The third light-hole miniband of a GaAs/AlGaAs superlattice with four layers in 21 nm

At zero in-plane momentum, a light hole's envelope u(z) has H = −(d/dz) p (d/dz) + V, with p = (38.1/m) meV nm² for a relative mass m. These model layers repeat without end:

layer | material | d (nm) | V (meV) | m
1 | Al0.3Ga0.7As | 3.5 | 150 | 0.12
2 | GaAs | 8 | 0 | 0.09
3 | Al0.3Ga0.7As | 2.5 | 150 | 0.12
4 | GaAs | 7 | 0 | 0.09

Enclose miniband 3 for all Bloch vectors, in meV.

All bounds are rounded outwards (lower ones down, upper ones up). Widths, gaps and percentages come from the printed bounds.

A free (Neumann) cut lets u jump, so it can only lower the levels. A hard (Dirichlet) one forces u = 0, and can only raise them. Neither leaves any dependence on the Bloch vector. Cutting all four interfaces leaves boxes with levels V + p(jπ/d)², from j = 0 if free and j = 1 if hard. Here p ≈ 317.5, 423.3, 317.5, 423.3 and pπ²/d² ≈ 256, 65.3, 501, 85.3. Rounded outwards, the free levels start 0, 0, 65, 85 and the hard ones 66, 86, 262, 342.

Cutting through the middles of layers 1 and 3 leaves two wells.

between layers | lowest free levels ≥ | lowest hard levels ≤
1 and 3 | 24.3, 96.3, 208.4 | 34.9, 140.6, 317.8
3 and 1 | 28.5, 112.3 | 42.3, 170.6

Sorted, these put miniband 3 in [96.3, 140.6] and miniband 4 above 112.3, which doesn't separate them.

Each level is certified by a count. A layer's solution with end values u and w gives ⟨H − E⟩ = a(u² + w²) − 2buw, where q = √(|E − V|/p), a = pq cot qd and b = pq/sin qd (hyperbolic if E < V). Adding these forms gives an exact Schur complement, a cyclic matrix in which neighbouring interfaces couple by −b (the last by +b if u is antiperiodic). So the levels below E number Σ ⌊qd/π⌋, over layers with E > V, plus that matrix's negative pivots (Wittrick–Williams).

By Floquet theory the bottom of miniband 3 is the third periodic level. At E = 102.4, with p and q unrounded in the later columns:

layer | E − V | q | qd | a | b
1 | −47.6 | 0.3872 | 1.355 | 140.45 | 67.93
2 | 102.4 | 0.4918 | 3.935 | 205.07 | −292.24
3 | −47.6 | 0.3872 | 0.968 | 164.39 | 109.14
4 | 102.4 | 0.4918 | 3.443 | 670.30 | −701.89

From the interface before layer 1, the diagonal is 810.75, 345.52, 369.46, 834.69 and the corner entry 701.89. These rounded entries have pivots 811, 340, 118, 0.96, of the same signs as the exact ones, so the count is 2 + 0 = 2 and the bottom is above 102.4.

The top of miniband 3 is the third antiperiodic level. At E = 115.9:

layer | E − V | q | qd | a | b
1 | −34.1 | 0.3277 | 1.147 | 127.39 | 73.50
2 | 115.9 | 0.5232 | 4.186 | 128.74 | −256.20
3 | −34.1 | 0.3277 | 0.819 | 154.22 | 113.83
4 | 115.9 | 0.5232 | 3.663 | 385.90 | −444.95

From the interface before layer 1, the diagonal is 513.29, 256.13, 282.96, 540.12 and the corner entry −444.95. These rounded entries have pivots 513, 246, 15.7, −5.0, of the same signs as the exact ones, so the count is 2 + 1 = 3 and the top is below 115.9.

Bisecting on the same count gives the levels for each choice of cut:

cut at | bottom ≥ | top ≤ | excess over the last row's width | time
every interface | 65 | 262 | 1370% | –
every barrier | 96.3 | 140.6 | 231% | 0.2 s
middle of layer 1 only | 101.6 | 118.3 | 25% | 28 ms on average
middle of layer 2 only | 39.3 | 116.2 | 474% | –
middle of layer 3 only | 100.6 | 124.7 | 80% | –
middle of layer 4 only | 39.2 | 133.2 | 601% | –
no cut | 102.44 | 115.84 | – | 28 ms

The free cut in layer 3 loses about 1.8 at the bottom. Adding γu² just after it and subtracting γu² just before it changes nothing in the uncut crystal, but makes the bound 101.97 at γ = −21, 102.44 at γ = −41 and 99.65 at γ = −83 meV nm. These γ are chosen from the uncut crystal's edge state, as about half, once and twice its p(du/dz)/u ≈ −41.3 there.

With no cut, the bottom is also at most 102.45 and the top at least 115.83, so the width lies in [13.38, 13.40]. Miniband 2 ends in [39.06, 39.07], so the gap below lies in [63.37, 63.39]. Miniband 4 starts in [134.43, 134.44], so the gap above lies in [18.59, 18.61].